Critical couplings of two, three and many bosons with the attraction (1/r)e^(−r) + (1/r)e^(−3r)

In the 3D continuum (ħ = 1), N bosons have H = Σ pᵢ²/2 − gΣ v(rᵢⱼ), with v = (1/r)e^(−r) + (1/r)e^(−3r). Let g(N) be the infimum of the g at which H takes negative values. Bound g(3), and compare with g(2).

Final and intermediate bounds are rounded outwards (lower ones down, upper ones up), with the terms of ⟨v⟩ rounded down and the closing ranges of g inwards. Gaps come from the printed bounds.

1. Reduction to a pair. Since Σ pᵢ² ≥ Σ (pᵢ − pⱼ)²/N, H is at least 2/N of a sum of two-body Hamiltonians with coupling Ng/2. So g(N) ≥ 2g(2)/N. As v ≥ 0, by Birman and Schwinger 1/g(2) is the largest eigenvalue of the s-wave kernel K = √v(r)·min(r, r′)·√v(r′) on r > 0. No eigenvalue is negative, so the largest lies between tr K²/tr K and √(tr K²) ≤ tr K.

2. The trace. tr K = ∫rv dr = 1 + 1/3 = 4/3, so g(2) ≥ 0.75 and g(3) ≥ 2·0.75/3 = 0.5.

3. The trace of the square. tr K² = 2∫vI dr, where I = ∫₀ʳ s²v ds = 10/9 − (1 + r)e^(−r) − (1/9 + r/3)e^(−3r). The 1/r terms give ∫Σ c·e^(−ar)dr/r = −Σ c ln a, as Σc = 0. Collecting equal exponents, tr K² = 2(−1/2 − 1/3 − 1/18 + ln(2) − (10/9)·ln(3) + (10/9)·ln(4) + (1/9)·ln(6)) ≈ 0.64598. So 1.244 ≤ 1/√(tr K²) ≤ g(2) ≤ tr K/tr K² ≤ 2.065, and g(3) ≥ 2·1.244/3 = 311/375 ≥ 0.829.

4. Three bosons. In exp(−(1/2)(r₁₂ + r₁₃ + r₂₃)), integrating out the third particle gives r₁₂ the density (8r²/7 + 8r³/7 + 8r⁴/21)e^(−2r), so ⟨v⟩ ≥ 0.12698 + 0.08465 + 0.02821 + 0.04571 + 0.01828 + 0.00365 = 0.30748. By parts, the kinetic energy for each pair is (1/2)⟨1/r⟩ = 5/14, and ⟨H⟩ < 0 once g⟨v⟩ exceeds it. So g(3) ≤ (5/14)/0.30748 ≤ 1.162.

5. Many bosons. With all in e^(−5r/4), r₁₂ has the density (125r²/128 + 625r³/256 + 3125r⁴/1536)e^(−5r/2), so ⟨v⟩ ≥ 0.07971 + 0.11388 + 0.08134 + 0.03228 + 0.02934 + 0.01334 = 0.34989. The relative kinetic energy is (25/32)(N − 1), against gN(N − 1)⟨v⟩/2. So N·g(N) ≤ (25/16)/0.34989 ≤ 4.466, while step 1 gives N·g(N) ≥ 2.488.

Result: 0.829 ≤ g(3) ≤ 1.162. Relative to the lower bound on g(2), 1.244, the gaps are 53.2% (trace) and 26.8% (trace of the square). For 1.162 < g < 1.244, three bind and two don't. For 0.745 < g < 0.829, six have negative energy and three don't. Numerically g(2) ≈ 1.309 (uncertified).

Second case. N bosons have H = Σ pᵢ²/2 − gΣ v(rᵢⱼ), with v = (1/r)e^(−r) + (6/r)e^(−3r).

1. Reduction to a pair. As in the last case.

2. The trace. tr K = ∫rv dr = 1 + 2 = 3, so g(2) ≥ 0.3333 and g(3) ≥ 2·0.3333/3 = 0.2222.

3. The trace of the square. tr K² = 2∫vI dr, where I = ∫₀ʳ s²v ds = 5/3 − (1 + r)e^(−r) − (2/3 + 2r)e^(−3r). Collecting equal exponents, tr K² = 2(−1/2 − 2 − 2 + ln(2) − 10·ln(3) + (20/3)·ln(4) + 4·ln(6)) ≈ 3.2320. So 0.5562 ≤ 1/√(tr K²) ≤ g(2) ≤ tr K/tr K² ≤ 0.9283, and g(3) ≥ 2·0.5562/3 = 0.3708.

4. Three bosons. In exp(−(5/6)(r₁₂ + r₁₃ + r₂₃)), integrating out the third particle gives r₁₂ the density (1000r²/189 + 5000r³/567 + 25000r⁴/5103)e^(−10r/3), so ⟨v⟩ ≥ 0.2817 + 0.2167 + 0.0833 + 0.7914 + 0.4165 + 0.1096 = 1.8992. By parts, the kinetic energy for each pair is (5/6)⟨1/r⟩ = 125/126, and ⟨H⟩ < 0 once g⟨v⟩ exceeds it. So g(3) ≤ (125/126)/1.8992 ≤ 0.5224.

5. Many bosons. With all in e^(−2r), r₁₂ has the density (4r² + 16r³ + 64r⁴/3)e^(−4r), so ⟨v⟩ ≥ 0.16 + 0.256 + 0.2048 + 0.4897 + 0.5597 + 0.3198 = 1.99. The relative kinetic energy is 2(N − 1), against gN(N − 1)⟨v⟩/2. So N·g(N) ≤ 4/1.99 ≤ 2.011, while step 1 gives N·g(N) ≥ 1.1124.

Result: 0.3708 ≤ g(3) ≤ 0.5224. Relative to the lower bound on g(2), 0.5562, the gaps are 54.0% (trace) and 27.3% (trace of the square). For 0.5224 < g < 0.5562, three bind and two don't. For 0.3352 < g < 0.3708, six have negative energy and three don't. Numerically g(2) ≈ 0.5848 (uncertified).

Third case. N bosons have H = Σ pᵢ²/2 − gΣ v(rᵢⱼ), with v = (1/r)e^(−r) + (27/r)e^(−3r).

1. Reduction to a pair. As in the last case.

2. The trace. tr K = ∫rv dr = 1 + 9 = 10, so g(2) ≥ 0.1 and g(3) ≥ 2·0.1/3 = 1/15 ≥ 0.0666.

3. The trace of the square. tr K² = 2∫vI dr, where I = ∫₀ʳ s²v ds = 4 − (1 + r)e^(−r) − (3 + 9r)e^(−3r). Collecting equal exponents, tr K² = 2(−1/2 − 9 − 81/2 + ln(2) − 108·ln(3) + 30·ln(4) + 81·ln(6)) ≈ 37.529. So 0.1632 ≤ 1/√(tr K²) ≤ g(2) ≤ tr K/tr K² ≤ 0.2665, and g(3) ≥ 2·0.1632/3 = 0.1088.

4. Three bosons. In exp(−(r₁₂ + r₁₃ + r₂₃)), integrating out the third particle gives r₁₂ the density (64r²/7 + 128r³/7 + 256r⁴/21)e^(−4r), so ⟨v⟩ ≥ 0.3657 + 0.2925 + 0.1170 + 5.0379 + 2.8788 + 0.8225 = 9.5144. By parts, the kinetic energy for each pair is ⟨1/r⟩ = 10/7, and ⟨H⟩ < 0 once g⟨v⟩ exceeds it. So g(3) ≤ (10/7)/9.5144 ≤ 0.1502.

5. Many bosons. With all in e^(−3r), r₁₂ has the density (27r²/2 + 81r³ + 162r⁴)e^(−6r), so ⟨v⟩ ≥ 0.275 + 0.472 + 0.404 + 4.5 + 6 + 4 = 15.651. The relative kinetic energy is (9/2)(N − 1), against gN(N − 1)⟨v⟩/2. So N·g(N) ≤ 9/15.651 ≤ 0.5751, while step 1 gives N·g(N) ≥ 0.3264.

Result: 0.1088 ≤ g(3) ≤ 0.1502. Relative to the lower bound on g(2), 0.1632, the gaps are 51.2% (trace) and 25.4% (trace of the square). For 0.1502 < g < 0.1632, three bind and two don't. For 0.0959 < g < 0.1088, six have negative energy and three don't. Numerically g(2) ≈ 0.1708 (uncertified).

Fourth case. N bosons have H = Σ pᵢ²/2 − gΣ v(rᵢⱼ), with v = (1/r)e^(−r) − (1/r)e^(−3r).

1. Reduction to a pair. As in the last case.

2. The trace. tr K = ∫rv dr = 1 − 1/3 = 2/3, so g(2) ≥ 1.5 and g(3) ≥ 2·1.5/3 = 1.

3. The trace of the square. tr K² = 2∫vI dr, where I = ∫₀ʳ s²v ds = 8/9 − (1 + r)e^(−r) + (1/9 + r/3)e^(−3r). Collecting equal exponents, tr K² = 2(−1/2 + 1/3 − 1/18 + ln(2) + (8/9)·ln(3) − (10/9)·ln(4) + (1/9)·ln(6)) ≈ 0.21245. So 2.169 ≤ 1/√(tr K²) ≤ g(2) ≤ tr K/tr K² ≤ 3.138, and g(3) ≥ 2·2.169/3 = 1.446.

4. Three bosons. In exp(−0.3(r₁₂ + r₁₃ + r₂₃)), integrating out the third particle gives r₁₂ the density (216r²/875 + 648r³/4375 + 648r⁴/21875)e^(−1.2r), so ⟨v⟩ ≥ 0.051003 + 0.027820 + 0.007587 − 0.013995 − 0.003999 − 0.000572 = 0.067844. By parts, the kinetic energy for each pair is 0.3⟨1/r⟩ = 9/70, and ⟨H⟩ < 0 once g⟨v⟩ exceeds it. So g(3) ≤ (9/70)/0.067844 ≤ 1.896.

5. Many bosons. With all in e^(−3r/4), r₁₂ has the density (27r²/128 + 81r³/256 + 81r⁴/512)e^(−3r/2), so ⟨v⟩ ≥ 0.03375 + 0.0405 + 0.0243 − 0.010417 − 0.006945 − 0.002315 = 0.078873. The relative kinetic energy is (9/32)(N − 1), against gN(N − 1)⟨v⟩/2. So N·g(N) ≤ (9/16)/0.078873 ≤ 7.132, while step 1 gives N·g(N) ≥ 4.338.

Result: 1.446 ≤ g(3) ≤ 1.896. Relative to the lower bound on g(2), 2.169, the gaps are 41.3% (trace) and 20.7% (trace of the square). For 1.896 < g < 2.169, three bind and two don't. For 1.427 < g < 1.446, five have negative energy and three don't. Numerically g(2) ≈ 2.225 (uncertified).